A renormalized lower bound for the spin-1 XX chain with single-ion anisotropy

Each site n ∈ ℤ has a spin Sₙ of length 1 (ħ = 1), and

H = Σₙ [SˣₙSˣₙ₊₁ + SʸₙSʸₙ₊₁ − 0.5 (Sᶻₙ)²].

Bound the ground-state energy per site, e, by consistent marginals that a matrix-product tensor compresses.

Bounds are rounded outwards (lower ones down, upper ones up). Gaps come from the printed numbers.

Turning every second spin by π about y makes the summand −SˣₙSˣₙ₊₁ + SʸₙSʸₙ₊₁ − 0.5 (Sᶻₙ)², and all below is in that frame. Take the matrix-product state with A(+) = [[−7, −5], [−5, 0]], A(0) = [[10, 0], [0, −6]] and A(−) = [[−7, 5], [5, 0]]. On the entries 11, 12, 22 of a symmetric M, its transfer map M → ΣAMAᵀ is [[198, 0, 50], [0, −10, 0], [50, 0, 36]], with leading eigenvalue 117 + √9061 ≈ 212.19. Contracting with the fixed point [[0.779, 0], [0, 0.221]] (shown rounded) on both sides gives ⟨SˣₙSˣₙ₊₁⟩ = 0.80575, ⟨SʸₙSʸₙ₊₁⟩ = −0.28151 and ⟨(Sᶻₙ)²⟩ = 0.55120, so e ≤ −1.3628. Bond dimension χ = 48 gives e ≤ −1.3744. The best product state found has −1.2656, which puts the correlation energy at about 0.1088. Gaps to −1.3744, in brackets below, are fractions of that.

Minimizing the energy over density matrices of a window whose left and right marginals agree gives e ≥ −1.687 on 2 sites (287%), −1.458 on 3 (77%), −1.429 on 4 (50%) and −1.406 on 5 (29%), the last in 1 s.

Beyond four sites, keep only ω = (1⊗W⊗1)ρ(1⊗W⊗1)ᵀ, of side 9χ², where W sends the inner spins to the product of their matrices: ++ → [[74, 35], [35, 25]], +0 → [[−70, 30], [−50, 0]], +− → [[24, −35], [35, −25]], 0+ → [[−70, −50], [30, 0]], 00 → [[100, 0], [0, 36]], 0− → [[−70, 50], [−30, 0]], −+ → [[24, 35], [−35, −25]], −0 → [[−70, −30], [50, 0]], −− → [[74, −35], [−35, 25]], and so on. If R and L multiply in one more spin's matrix on the right and on the left, the next length's ω′ ⪰ 0 has tr_right ω′ = (1⊗R)ω(1⊗R)ᵀ and tr_left ω′ = (L⊗1)ω(L⊗1)ᵀ. The state is also averaged over the rotation by π about z and the rotation by π about x, which the four-site ρ must respect. The true state meets all these conditions whatever the tensor, so each entry below is a lower bound on e. A column ends when it stalls, closes the gap or grows costly.

sites | side of ρ | the tensor above | a χ = 3 tensor with energy −1.3701
6 | 729 | −1.398 (22%), 0.2 s | −1.397 (21%), 2 s
8 | 6561 | −1.391 (15%), 0.3 s | −1.388 (13%), 4 s
12 | 3¹² | −1.389 (13%), 0.5 s | −1.3812 (6.3%), 7 s
16 | 3¹⁶ | −1.388 (13%), 1 s | −1.3796 (4.8%), 15 s
24 | 3²⁴ | −1.388 (13%), 1 s | −1.3788 (4.0%), 25 s

Compression leaves a gap of 0.0044 at best in this table, 7.2 times smaller than the 0.0316 of five full sites. A random χ = 2 tensor gives −1.405 (28%) on 12 sites. Altogether −1.3788 ≤ e ≤ −1.3744. The lower bound comes from the table's entry for 24 sites and χ = 3, and the upper from the state with χ = 48, by separate certificates that are not printed.

uncertified mean, in the turned frame | optimum on 24 sites, χ = 3 | a trial state of large χ
SˣₙSˣₙ₊₁ | 0.5648 | 0.6003
SʸₙSʸₙ₊₁ | −0.5393 | −0.4999
(Sᶻₙ)² | 0.5495 | 0.5485